Dicke model of 50 + 50 + 50 qubits

Qubits with Pauli matrices X, Y, Z form groups of N = 50, 50 and 50, and Σₛ sums over group s. They couple to an untruncated mode through q = a + a† and yₛ = ΣₛXᵢ/√Nₛ. In units of a's quantum,
H = a†a + 0.25Σ₁Zᵢ + 0.5Σ₂Zᵢ + 2Σ₃Zᵢ + 0.25qy₁ + 0.2qy₂ + 0.5qy₃.
Enclose the ground energy E over all spin sectors, and ⟨q²⟩.

Bounds and percentage ranges are rounded outwards (lower ends down, upper ends up), and product states' energies are rounded up. Gaps and percentage errors come from the printed numbers.

With |A|² = A†A, a†a = |a − a†|²/4 + q²/4 − 1/2, so the commuting coordinates x = (q, y₁, y₂, y₃) have the potential xᵀKx/4, with K = [1, 0.5, 0.4, 1; 0.5, 0, 0, 0; 0.4, 0, 0, 0; 1, 0, 0, 0]. The qubits' splittings are Δ = 0.5, 1, 4. If each group were an oscillator (Holstein–Primakoff), the squared frequencies would be the eigenvalues of diag(1, 0.5, 1, 4)(K + diag(0, 0.5, 1, 4)), so z⁴ − 18.25z³ + 33.215z² − 14.525z + 0.36 = 0 and z ≈ 0.0263, 0.632, 1.33, 16.3. The unrounded roots estimate E as (Σ√z − 6.5)/2 − 137.5 ≈ −137.67854. A product state with ⟨X⟩ = 0, 0, 0, and each mode in its best Gaussian state, gives E ≤ −137.5000. Ritz's method on 4459 permutation-symmetric states about it gives E ≤ −137.6750, a gain of C ≈ 0.175.

From below, subtract |A|²/4 for one operator A on each mode and each qubit, as if the ground state were a Gaussian in x.
For a: A = (a − a†) + 0.818q + 0.447y₁ + 0.238y₂ + 0.21y₃. Its commutator leaves (0.818 − 1)/2 = −0.091.
For a qubit of group 1: A = −icY + 0.715(X − y₁/√50) + (0.311q + 0.548y₁ − 0.055y₂ − 0.015y₃)/√50. Its own X has the weight 0.715 + (0.548 − 0.715)/50 = 0.71166, so c = 0.5/0.71166 ≈ 0.70258 makes the commutator supply 0.25Z. In the sum over the group, Σ(X − y/√N)² = N − y² and its cross terms cancel, so the group costs 50(c² + 0.715²)/4 ≤ 12.5606.
For a qubit of group 2: A = −icY + 1.003(X − y₂/√50) + (0.237q − 0.079y₁ + 0.971y₂ − 0.01y₃)/√50. Its own X has the weight 1.003 + (0.971 − 1.003)/50 = 1.00236, so c = 1/1.00236 ≈ 0.997646, and the cost is 50(c² + 1.003²)/4 ≤ 25.0164.
For a qubit of group 3: A = −icY + 2.003(X − y₃/√50) + (0.419q − 0.043y₁ − 0.02y₂ + 1.99y₃)/√50. Its own X has the weight 2.003 + (1.99 − 2.003)/50 = 2.00274, so c = 4/2.00274 ≈ 1.9972637, and the cost is 50(c² + 2.003²)/4 ≤ 100.0134.
Let W's rows be the linear forms in x that end each A. What is left of K is
K + diag(0, 0.715², 1.003², 2.003²) − WᵀW = [0.002425, 0.000666, 0.000674, 0.001445; 0.000666, 0.003022, −0.000397, −0.00087; 0.000674, −0.000397, 0.003099, −0.001295; 0.001445, −0.00087, −0.001295, 0.007484].
That is positive semidefinite, with the nonzero pivots 0.0024, 0.0028, 0.0028, 0.0047, so E ≥ −0.091 − 12.5606 − 25.0164 − 100.0134 = −137.6814.

With more digits, and with parts of W left out:
restriction | lower bound | gap/C | time
no x in the mode's A (adiabatic) | −138.001 | 1.9 | 20 ms
W diagonal | −139.442 | 10 | 20 ms
no q in the qubits' A | −137.956 | 1.6 | 20 ms
no y in the mode's A | −137.844 | 0.97 | 20 ms
no restriction | −137.6764 | 0.0080 | 20 ms
The oscillator estimate is too low by 1.2% to 2.1% of C.

Re-optimized squares give H + 0.01q² ≥ −137.6548 and H − 0.01q² ≥ −137.7019. Subtracting E ≤ −137.675 and dividing shows 2.02 ≤ ⟨q²⟩ ≤ 2.69 in the ground state, where a's vacuum has 1.

With one thing changed, and C taken afresh in each row:
change | product state's ⟨X⟩ | its energy | oscillator estimate | E | gap/C
mode–qubit couplings × 0.25 | 0, 0, 0 | −137.5000000 | −137.5070924 | [−137.5070931, −137.5070917] | 2.0e-4
× 0.5 | 0, 0, 0 | −137.5000000 | −137.5299124 | [−137.5299058, −137.5298976] | 2.7e-4
× 0.75 | 0, 0, 0 | −137.500000 | −137.575188 | [−137.575087, −137.575047] | 5.3e-4
× 1.5 | 0.954, 0.786, 0.622 | −153.690 | unstable | [−153.892, −153.775] | 1.4
× 2 | 0.99, 0.941, 0.867 | −211.156 | unstable | [−211.319, −211.191] | 3.7
each N × 4 | 0, 0, 0 | −550.00000 | −550.17854 | [−550.17798, −550.17724] | 0.0042
each N × 20 | 0, 0, 0 | −2750.00000 | −2750.17854 | [−2750.17844, −2750.17789] | 0.0031